Bound states of a tree with ten attractive vertices and four leads

The wires are AB, DE, FH, FI, JK, JM, KN of length 1; CD, FG, IL of length 2; AC, CF, GJ of length 3. Half-infinite leads start at C, E, H and M. A continuous ψ has the energy ∫ψ′² + Σαψ(vertex)², with α = −2 at D, E, F, H and M; α = −1 at A, B, G, L and N; α = 0 at J; α = 1 at C, I and K. Count the levels λ = −κ² below the continuum, and bound them.

Bounds on λ and κ are rounded outwards (lower ones down, upper ones up), and for the supersolution κ coth κℓ is rounded down and κ/sinh κℓ up. Percentages and factors come from the printed bounds, and are rounded up.

For given vertex values, named after the vertices, the least energy is approached with ψ linear on the wires and nearly constant on the leads:

A²/3 + 13C²/6 − D²/2 − E² + 5F²/6 − G²/6 − H² + 5I²/2 + 7J²/3 + 3K² − L²/2 − M² − 2AB − 2AC/3 − CD − 2CF/3 − 2DE − FG − 2FH − 2FI − 2GJ/3 − IL − 2JK − 2JM − 2KN
= −(E + D)² + (1/2)(D − C)² − (H + F)² − (1/2)(L + I)² + 3(I − F/3)² − (M + J)² + (1/3)(A − 3B − C)² − 3(B + C/3)² + (5/3)(C − F/5)² + (43/30)(F − 15G/43)² − (44/129)(G + 43J/44)² + (161/44)(J − 44K/161)² + (439/161)(K − 161N/439)² − (161/439)N².

With seven negative squares, there are exactly seven negative levels.

Cutting every wire at its midpoint lowers all levels, and forcing ψ = 0 at a vertex's neighbours raises the lowest. Either way, each attractive vertex is left at the centre of a star, whose κ solves one equation.

vertex | cut star | pinned star
A | κ[tanh(κ/2) + tanh(3κ/2)] = 1, κ ≤ 0.816 | unbound: Σ1/ℓ = 4/3 ≥ 1
B, N | κ[tanh(κ/2)] = 1, κ ≤ 1.544 | unbound: Σ1/ℓ = 1 ≥ 1
D | κ[tanh(κ/2) + tanh(κ)] = 2, κ ≤ 1.362 | κ[coth(κ) + coth(2κ)] = 2, κ ≥ 0.742
E, H, M | κ[1 + tanh(κ/2)] = 2, κ ≤ 1.279 | κ[1 + coth(κ)] = 2, κ ≥ 0.796
F | κ[2 tanh(κ/2) + tanh(κ) + tanh(3κ/2)] = 2, κ ≤ 0.851 | unbound: Σ1/ℓ = 17/6 ≥ 2
G | κ[tanh(κ) + tanh(3κ/2)] = 1, κ ≤ 0.714 | κ[coth(2κ) + coth(3κ)] = 1, κ ≥ 0.323
L | κ[tanh(κ)] = 1, κ ≤ 1.2 | κ[coth(2κ)] = 1, κ ≥ 0.957

So −2.39 ≤ λ₁ ≤ −0.915.

For given vertex values, the least energy plus κ²∫ψ² is a quadratic form. Its matrix Q has the diagonal α + κ×(leads) + Σκ coth κℓ and the off-diagonals −κ/sinh κℓ. At κ = 1.28, (κ coth κℓ, κ/sinh κℓ) is (1.494, 0.772) for ℓ = 1; (1.295, 0.200) for ℓ = 2; (1.281, 0.056) for ℓ = 3. Rounded down and applied to (1, 2, 1, 20, 20, 1, 1, 1, 1, 1, 1, 1, 1, 2), Q gives

A: 1.775×1 − 0.772×2 − 0.056×1 = 0.175
B: 0.494×2 − 0.772×1 = 0.216
C: 6.137×1 − 0.056×(1 + 1) − 0.200×20 = 2.025
D: 0.789×20 − 0.200×1 − 0.772×20 = 0.14
E: 0.774×20 − 0.772×20 = 0.04
F: 3.564×1 − 0.056×1 − 0.200×1 − 0.772×(1 + 1) = 1.764
G: 1.576×1 − 0.200×1 − 0.056×1 = 1.32
H: 0.774×1 − 0.772×1 = 0.002
I: 3.789×1 − 0.772×1 − 0.200×1 = 2.817
J: 4.269×1 − 0.056×1 − 0.772×(1 + 1) = 2.669
K: 3.988×1 − 0.772×(1 + 2) = 1.672
L: 0.295×1 − 0.200×1 = 0.095
M: 0.774×1 − 0.772×1 = 0.002
N: 0.494×2 − 0.772×1 = 0.216

Such a positive vector with no negative row (a supersolution) makes Q positive semidefinite, so λ₁ ≥ −1.6384. In general Q has one negative pivot for each level below −κ². Take the pivots from A to N.

At κ = 1.277 they are 1.77, 0.156, 6.12, 0.778, 0.0031, 3.55, 1.56, 0.600, 3.57, 4.26, 3.84, 0.281, 0.624, 0.336, and at 1.276 the negative one is E's −0.00083, so −1.6308 ≤ λ₁ ≤ −1.6281.
At κ = 1.161 they are 1.58, 0.0012, 4.56, 0.585, −0.536, 3.17, 1.33, 0.367, 3.27, 3.99, 3.66, 0.167, 0.404, 0.233, and at 1.16 the negative ones are B's −0.00018 and E's −0.53, so −1.3480 ≤ λ₂ ≤ −1.3456.
At κ = 1.009 they are 1.33, −0.222, 5.09, 0.349, −1.74, 2.69, 1.03, 0.053, 1.67, 3.64, 3.44, 0.00052, 0.110, 0.085, and at 1.008 the negative ones are B's −0.22, E's −1.7 and L's −0.0023, so −1.0181 ≤ λ₃ ≤ −1.0160.
At κ = 0.973 they are 1.28, −0.280, 4.95, 0.295, −2.23, 2.58, 0.961, −0.024, 6.65, 3.56, 3.39, 0.0014, 0.050, 0.025, and at 0.972 the negative ones are B's −0.28, E's −2.2, H's −0.026 and L's −3.4×10⁻⁵, so −0.9468 ≤ λ₄ ≤ −0.9447.
At κ = 0.966 they are 1.27, −0.291, 4.93, 0.284, −2.34, 2.56, 0.947, −0.039, 5.29, 3.55, 3.38, −0.0080, 0.038, 0.00079, and at 0.965 the negative ones are B's −0.29, E's −2.4, H's −0.041, L's −0.0093 and N's −0.0042, so −0.9332 ≤ λ₅ ≤ −0.9312.
At κ = 0.84 they are 1.08, −0.514, 4.45, 0.102, −7.75, 2.20, 0.704, −0.321, 3.20, 3.28, 3.21, −0.132, −0.196, 0.00025, and at 0.839 the negative ones are B's −0.52, E's −7.9, H's −0.32, L's −0.13, M's −0.20 and N's −0.00063, so −0.7056 ≤ λ₆ ≤ −0.7039.
At κ = 0.409 they are 0.541, −1.69, 2.99, −0.405, 1.80, 1.18, −0.078, 0.422, 1.45, −1.95, 3.59, −0.425, −0.011, 2.29, and at 0.408 the negative ones are B's −1.7, D's −0.41, G's −0.079, J's −2.4, L's −0.43, M's −0.11 and N's −0.034, so −0.16729 ≤ λ₇ ≤ −0.16646.

Against those upper bounds, κ² of the deepest cut stars overstates the binding energies by at most 47%, 78%, 83%, 74%, 76%, a factor of 2.4 and a factor of 8.7, and the supersolution, with κ set just above the numerical ground state's, overstates the first by at most 0.64%.